Masses 1, 2, 2, 5 and 10 with charges 2, 1, 3, 1 and 2 in a 3D trap, at coupling 0.2

In the 3D continuum (ħ = 1), with no exchange symmetry imposed,
H = p₁²/2 + p₂²/4 + p₃²/4 + p₄²/10 + p₅²/20 + r₁² + r₂²/2 + 3r₃²/2 + r₄²/2 + r₅² + 0.4/r₁₂ + 1.2/r₁₃ + 0.4/r₁₄ + 0.8/r₁₅ + 0.6/r₂₃ + 0.2/r₂₄ + 0.4/r₂₅ + 0.6/r₃₄ + 1.2/r₃₅ + 0.4/r₄₅.
Bound the lowest energy E.

Final and intermediate bounds are rounded outwards (lower ones down, upper ones up), with their coefficients rounded in the safe direction. Gaps come from the printed bounds.

1. No repulsion. Dropping the positive repulsion leaves independent oscillators, so E ≥ (3/2)(√2 + √2/2 + √6/2 + √5/5 + √5/5) ≥ 6.360.

2. Tangents. By convexity in r², g/r ≥ 3g/(2d) − gr²/(2d³):
d = 1.7: 0.4/r₁₂ ≥ 0.3529 − 0.082r₁₂²/2
d = 1.6: 1.2/r₁₃ ≥ 1.125 − 0.293r₁₃²/2
d = 1.6: 0.4/r₁₄ ≥ 0.375 − 0.098r₁₄²/2
d = 1.4: 0.8/r₁₅ ≥ 0.8571 − 0.292r₁₅²/2
d = 1.5: 0.6/r₂₃ ≥ 0.6 − 0.178r₂₃²/2
d = 2: 0.2/r₂₄ ≥ 0.15 − 0.025r₂₄²/2
d = 1.5: 0.4/r₂₅ ≥ 0.4 − 0.119r₂₅²/2
d = 1.4: 0.6/r₃₄ ≥ 0.6428 − 0.219r₃₄²/2
d = 1.3: 1.2/r₃₅ ≥ 1.3846 − 0.547r₃₅²/2
d = 1.3: 0.4/r₄₅ ≥ 0.4615 − 0.183r₄₅²/2
The potential is then at least 6.3489 + Σ Kᵢⱼrᵢ·rⱼ/2, with K = [1.235, 0.082, 0.293, 0.098, 0.292; 0.082, 0.596, 0.178, 0.025, 0.119; 0.293, 0.178, 1.763, 0.219, 0.547; 0.098, 0.025, 0.219, 0.475, 0.183; 0.292, 0.119, 0.547, 0.183, 0.859].

3. A sum of squares. For symmetric B and the mass matrix M, Σ ‖(∇ⱼ + (Br)ⱼ)ψ‖²/(2mⱼ) ≥ 0 says that the kinetic energy plus r·BM⁻¹Br/2 is at least (3/2)Σ Bᵢᵢ/mᵢ. B = [1.09, 0.04, 0.14, 0.06, 0.19; 0.04, 1.06, 0.11, 0.01, 0.11; 0.14, 0.11, 1.84, 0.16, 0.43; 0.06, 0.01, 0.16, 1.47, 0.24; 0.19, 0.11, 0.43, 0.24, 2.63] leaves
K − BM⁻¹B = [0.03197, 0.00729, −0.00069, −0.001, −0.00025; 0.00729, 0.02532, 0.00785, 0.00292, 0.00004; −0.00069, 0.00785, 0.02094, 0.00549, −0.00202; −0.001, 0.00292, 0.00549, 0.02061, 0.00297; −0.00025, 0.00004, −0.00202, 0.00297, 0.02119],
which is diagonally dominant, hence nonnegative. Dropping it, E ≥ 6.3489 + (3/2)(1.09 + 1.06/2 + 1.84/2 + 1.47/5 + 2.63/10) ≥ 10.994.

4. A Gaussian trial state. In exp(−r·Cr/20), ⟨pᵢ²⟩ = 0.15Cᵢᵢ, and each Cartesian component has the covariance 5C⁻¹. A component of rᵢⱼ has the variance σ² = 5(C⁻¹ᵢᵢ + C⁻¹ⱼⱼ − 2C⁻¹ᵢⱼ), and ⟨1/rᵢⱼ⟩ = √(2/π)/σ. Take C = [10, 1, 2, 1, 2; 1, 10, 1, 1, 1; 2, 1, 17, 2, 5; 1, 1, 2, 13, 2; 2, 1, 5, 2, 24], whose leading minors are 10, 99, 1637, 20688, 458592, with C⁻¹ = [47888, −3852, −4332, −2300, −2736; −3852, 46803, −1653, −2889, −1044; −4332, −1653, 29571, −3249, −5460; −2300, −2889, −3249, 36491, −2052; −2736, −1044, −5460, −2052, 20688]/458592.
Kinetic energy: 0.075(10 + 10/2 + 17/2 + 13/5 + 24/10) = 2.1375
Trap: (15/2)(2·47888 + 46803 + 3·29571 + 36491 + 2·20688)/458592 ≤ 5.0562
Repulsion: √(183436.8/π)·(0.4/√102395 + 1.2/√86123 + 0.4/√88979 + 0.8/√74048 + 0.6/√79680 + 0.2/√89072 + 0.4/√69579 + 0.6/√72560 + 1.2/√61179 + 0.4/√61283) ≤ 5.4676
So E ≤ 2.1375 + 5.0562 + 5.4676 ≤ 12.662.

Result: 10.994 ≤ E ≤ 12.662. The gap is 26.5% of the trial energy's rise above step 1, 6.302.

Second case. With no exchange symmetry imposed,
H = p₁²/2 + p₂²/4 + p₃²/4 + p₄²/10 + p₅²/20 + r₁² + r₂²/2 + 3r₃²/2 + r₄²/2 + r₅² + 1/r₁₂ + 3/r₁₃ + 1/r₁₄ + 2/r₁₅ + 1.5/r₂₃ + 0.5/r₂₄ + 1/r₂₅ + 1.5/r₃₄ + 3/r₃₅ + 1/r₄₅.

1. No repulsion. Dropping the positive repulsion leaves independent oscillators, so E ≥ (3/2)(√2 + √2/2 + √6/2 + √5/5 + √5/5) ≥ 6.36.

2. Tangents. By convexity in r², g/r ≥ 3g/(2d) − gr²/(2d³):
d = 2: 1/r₁₂ ≥ 0.75 − 0.125r₁₂²/2
d = 1.8: 3/r₁₃ ≥ 2.5 − 0.515r₁₃²/2
d = 2: 1/r₁₄ ≥ 0.75 − 0.125r₁₄²/2
d = 1.8: 2/r₁₅ ≥ 1.666 − 0.343r₁₅²/2
d = 2: 1.5/r₂₃ ≥ 1.125 − 0.188r₂₃²/2
d = 2: 0.5/r₂₄ ≥ 0.375 − 0.063r₂₄²/2
d = 1.8: 1/r₂₅ ≥ 0.833 − 0.172r₂₅²/2
d = 1.7: 1.5/r₃₄ ≥ 1.323 − 0.306r₃₄²/2
d = 1.7: 3/r₃₅ ≥ 2.647 − 0.611r₃₅²/2
d = 1.7: 1/r₄₅ ≥ 0.882 − 0.204r₄₅²/2
The potential is then at least 12.851 + Σ Kᵢⱼrᵢ·rⱼ/2, with K = [0.892, 0.125, 0.515, 0.125, 0.343; 0.125, 0.452, 0.188, 0.063, 0.172; 0.515, 0.188, 1.38, 0.306, 0.611; 0.125, 0.063, 0.306, 0.302, 0.204; 0.343, 0.172, 0.611, 0.204, 0.67].

3. A sum of squares. B = [0.91, 0.07, 0.29, 0.07, 0.23; 0.07, 0.91, 0.12, 0.05, 0.18; 0.29, 0.12, 1.57, 0.27, 0.52; 0.07, 0.05, 0.27, 1.08, 0.27; 0.23, 0.18, 0.52, 0.27, 2.08] leaves
K − BM⁻¹B = [0.01313, 0.00721, 0.00351, −0.00093, 0.00038; 0.00721, 0.02211, 0.00684, 0.00349, 0.00266; 0.00351, 0.00684, 0.01463, −0.00161, 0.00256; −0.00093, 0.00349, −0.00161, 0.01883, −0.00128; 0.00038, 0.00266, 0.00256, −0.00128, 0.01848],
which is diagonally dominant, hence nonnegative. Dropping it, E ≥ 12.851 + (3/2)(0.91 + 0.91/2 + 1.57/2 + 1.08/5 + 2.08/10) ≥ 16.71.

4. A Gaussian trial state. Take C = [8, 1, 3, 1, 3; 1, 7, 2, 1, 2; 3, 2, 15, 3, 6; 1, 1, 3, 9, 3; 3, 2, 6, 3, 15], whose leading minors are 8, 55, 742, 6181, 72216, with C⁻¹ = [10152, −648, −1368, −144, −1368; −648, 10989, −873, −567, −873; −1368, −873, 6181, −1197, −1843; −144, −567, −1197, 8901, −1197; −1368, −873, −1843, −1197, 6181]/72216.
Kinetic energy: 0.075(8 + 7/2 + 15/2 + 9/5 + 15/10) ≤ 1.673
Trap: (15/2)(2·10152 + 10989 + 3·6181 + 8901 + 2·6181)/72216 ≤ 7.384
Repulsion: √(28886.4/π)·(1/√22437 + 3/√19069 + 1/√19341 + 2/√19069 + 1.5/√18916 + 0.5/√21024 + 1/√18916 + 1.5/√17476 + 3/√16048 + 1/√17476) ≤ 10.960
So E ≤ 1.673 + 7.384 + 10.960 ≤ 20.02.

Result: 16.71 ≤ E ≤ 20.02. The gap is 24.2% of the trial energy's rise above step 1, 13.66.

Third case. With no exchange symmetry imposed,
H = p₁²/2 + p₂²/4 + p₃²/4 + p₄²/10 + p₅²/20 + r₁² + r₂²/2 + 3r₃²/2 + r₄²/2 + r₅² + 2/r₁₂ + 6/r₁₃ + 2/r₁₄ + 4/r₁₅ + 3/r₂₃ + 1/r₂₄ + 2/r₂₅ + 3/r₃₄ + 6/r₃₅ + 2/r₄₅.

1. No repulsion. As in the last case.

2. Tangents. By convexity in r², g/r ≥ 3g/(2d) − gr²/(2d³):
d = 2.3: 2/r₁₂ ≥ 1.304 − 0.165r₁₂²/2
d = 2.2: 6/r₁₃ ≥ 4.090 − 0.564r₁₃²/2
d = 2.2: 2/r₁₄ ≥ 1.363 − 0.188r₁₄²/2
d = 2.14: 4/r₁₅ ≥ 2.803 − 0.409r₁₅²/2
d = 2.2: 3/r₂₃ ≥ 2.045 − 0.282r₂₃²/2
d = 2.2: 1/r₂₄ ≥ 0.681 − 0.094r₂₄²/2
d = 2.2: 2/r₂₅ ≥ 1.363 − 0.188r₂₅²/2
d = 2.1: 3/r₃₄ ≥ 2.142 − 0.324r₃₄²/2
d = 2.1: 6/r₃₅ ≥ 4.285 − 0.648r₃₅²/2
d = 2.1: 2/r₄₅ ≥ 1.428 − 0.216r₄₅²/2
The potential is then at least 21.504 + Σ Kᵢⱼrᵢ·rⱼ/2, with K = [0.674, 0.165, 0.564, 0.188, 0.409; 0.165, 0.271, 0.282, 0.094, 0.188; 0.564, 0.282, 1.182, 0.324, 0.648; 0.188, 0.094, 0.324, 0.178, 0.216; 0.409, 0.188, 0.648, 0.216, 0.539].

3. A sum of squares. B = [0.76, 0.11, 0.36, 0.13, 0.31; 0.11, 0.67, 0.22, 0.09, 0.17; 0.36, 0.22, 1.39, 0.3, 0.59; 0.13, 0.09, 0.3, 0.7, 0.27; 0.31, 0.17, 0.59, 0.27, 1.52] leaves
K − BM⁻¹B = [0.01256, −0.00266, 0.00201, 0.00368, 0.00371; −0.00266, 0.00574, 0.00037, −0.00064, 0.00135; 0.00201, 0.00037, 0.00934, 0.00087, 0.00177; 0.00368, −0.00064, 0.00087, 0.00676, 0.00071; 0.00371, 0.00135, 0.00177, 0.00071, 0.00878],
which is diagonally dominant, hence nonnegative. Dropping it, E ≥ 21.504 + (3/2)(0.76 + 0.67/2 + 1.39/2 + 0.7/5 + 1.52/10) ≥ 24.62.

4. A Gaussian trial state. Take C = [8, 1, 4, 1, 3; 1, 8, 2, 1, 2; 4, 2, 13, 4, 7; 1, 1, 4, 7, 3; 3, 2, 7, 3, 14], whose leading minors are 8, 63, 675, 3875, 38383, with C⁻¹ = [5755, −246, −1572, 317, −480; −246, 5066, −393, −287, −413; −1572, −393, 4978, −1834, −1703; 317, −287, −1834, 6767, −560; −480, −413, −1703, −560, 3875]/38383.
Kinetic energy: 0.075(8 + 8/2 + 13/2 + 7/5 + 14/10) ≤ 1.598
Trap: (15/2)(2·5755 + 5066 + 3·4978 + 6767 + 2·3875)/38383 ≤ 8.994
Repulsion: √(15353.2/π)·(2/√11313 + 6/√13877 + 2/√11888 + 4/√10590 + 3/√10830 + 1/√12407 + 2/√9767 + 3/√15413 + 6/√12259 + 2/√11762) ≤ 19.700
So E ≤ 1.598 + 8.994 + 19.700 ≤ 30.30.

Result: 24.62 ≤ E ≤ 30.30. The gap is 23.7% of the trial energy's rise above step 1, 23.94.